Jaynes–Cummings–Hubbard model on the star lattice at filling 2

Each site of the infinite star lattice (the 3.12.12 tiling, whose triangles are joined by link bonds) holds any number of photons a, and one two-level atom with lowering operator σ, so that n = a†a + σ†σ counts excitations. A site has 2 triangle bonds and 1 link bond.
H = −Σ_triangle K_ij − ½ Σ_link K_ij + Σ u_i, with K_ij = a_i†a_j + h.c. and u = −100(a†σ + σ†a).
Bound e, the lowest energy per site at mean density ⟨n⟩ = 2.

Bounds and percentage ranges are rounded outwards (lower ends down, upper ends up), and the tail's coefficients down. Gaps and other percentages come from the printed numbers.

Anderson's bound writes H as a sum of overlapping cluster Hamiltonians h, each at least its lowest level. A chemical potential handles the density: replacing u by v = u + 40n shifts e by 80. Each h conserves N = Σ n, so small N can be diagonalized (levels at or near the minimum are rounded down, to certified floors). For the tail of large N, h is bounded by a sum of one-site floors, since ±K_ij ≤ n_i + n_j, and a tangent to the lower polariton, −100√n, gives u ≥ −103 − (2500/103)n.
A triangle bond has h = −K₁₂ + 0.4(v₁ + v₂). For N = 0…6 the lowest levels are 0, −24.503, −48.062, −50.07, −50.529, −48.903, −46.047. For whole n the floor is (545/103)n − 41.2 ≥ 5n − 41.2 on each end, so h ≥ 5N − 82.4, which is at least −47.4 from N = 7 on.
A link bond has 1/2 times the h of a triangle bond.
So e ≥ −80 − 50.529 + 1/2 × (−25.2645) ≥ −143.162.

For the star of bonds around a site, let h be 0.63u + 24.4n at the centre, plus the mean of 0.28u + 11.2n − K over its 2 triangle neighbours, plus 0.09u + 3.6n − 0.25K for its link neighbour. For N = 0…11 the lowest levels are 0, −38.607, −47.065, −55.465, −60.879, −63.129, −63.835, −64.186, −64.2585, −63.854, −63.191, −62.308, and none is below −61.238 from there to N = 35. For whole n the floor is 7.8587n − 64.89 ≥ 1.1n − 64.89 on the centre, 1.7019n − 14.42 ≥ 1.1n − 14.42 on each of 2 tips and 1.1655n − 9.27 ≥ 1.1n − 9.27 on one tip, so h ≥ 1.1N − 103, which is at least −63.4 from N = 36 on. The stars add up to H with u replaced by u + 39.2n, so e ≥ −78.4 − 64.2585 ≥ −142.659.

Trial states bound e from above. The best Gutzwiller product of one-site states that was found has probabilities P(0), P(1), … ≈ <0.001, 0.151, 0.704, 0.138, 0.007, <0.001, … with |⟨a⟩| = 0.95 and |⟨σ⟩| = 0.34. From its unrounded amplitudes, on-site energy −139.9185 and hopping −2.2371 give e ≤ −142.155. Products of clusters of 2 sites, holding 1/3 of the triangle bonds and 1/3 of the link bonds, give −142.212. Those of 3 sites, holding all the triangle bonds, give −142.397.

In the table, a cluster's bonds first have equal weights within a class, each with its share of its ends. Then each u, n and bond gets its own weight. The chemical potential is optimized for every entry. Sectors up to the listed N (lower for a row's smaller clusters) are certified one by one, on symmetric states, which hold the lowest level by Perron–Frobenius. A star's rim is the bonds among its tips. An asterisk means that the tail's floor is reached, so a higher N could do better. Gaps from the reweighted bounds to −142.397 are relative to T = 2.22, the size of the hopping energy in the cluster product.
clusters | sites | N ≤ | states in the largest sector | e ≥ (equal) | e ≥ (reweighted) | gap | seconds
bonds | 2, 2 | 18 | 37 | −143.162 | −143.162 | 34% | 0.2
pairs of adjacent bonds of one class + link bonds | 3, 2 | 23 | 1082 | −142.905 | −142.874 | 21% | 2
triangles + link bonds | 3, 2 | 11 | 92 | −142.872 | −142.871 | 21% | 0.4
stars | 4 | 30 | 36981 | −142.691* | −142.652* | 11% | 37
stars with their rims | 4 | 30 | 36981 | −142.679* | −142.649* | 11% | 36

For the stars with their rims, leaving the weights of n, of u or of the bonds unoptimized gives −142.668, −142.671 or −142.664. With all weights free, also making equivalent sites agree on every P(n) up to n = 5 gives −142.630. Thus −142.630 ≤ e ≤ −142.397, and the Gutzwiller bound is too high by 10% to 22% of T.

With the hopping scaled by s, using reweighted triangles + link bonds:
s | e ≥ | Gutzwiller e ≤
1/4 | −141.515 | −141.421
1/2 | −141.808 | −141.421
3/4 | −142.277 | −141.663
5/4 | −143.546 | −142.758
3/2 | −144.271 | −143.421
2 | −145.812 | −144.854
As e is concave in s, the true hopping energy at s = 1 is at least (−145.812 + 142.397)/1 = −3.415 and at most (−142.397 + 141.808)/0.5 = −1.178.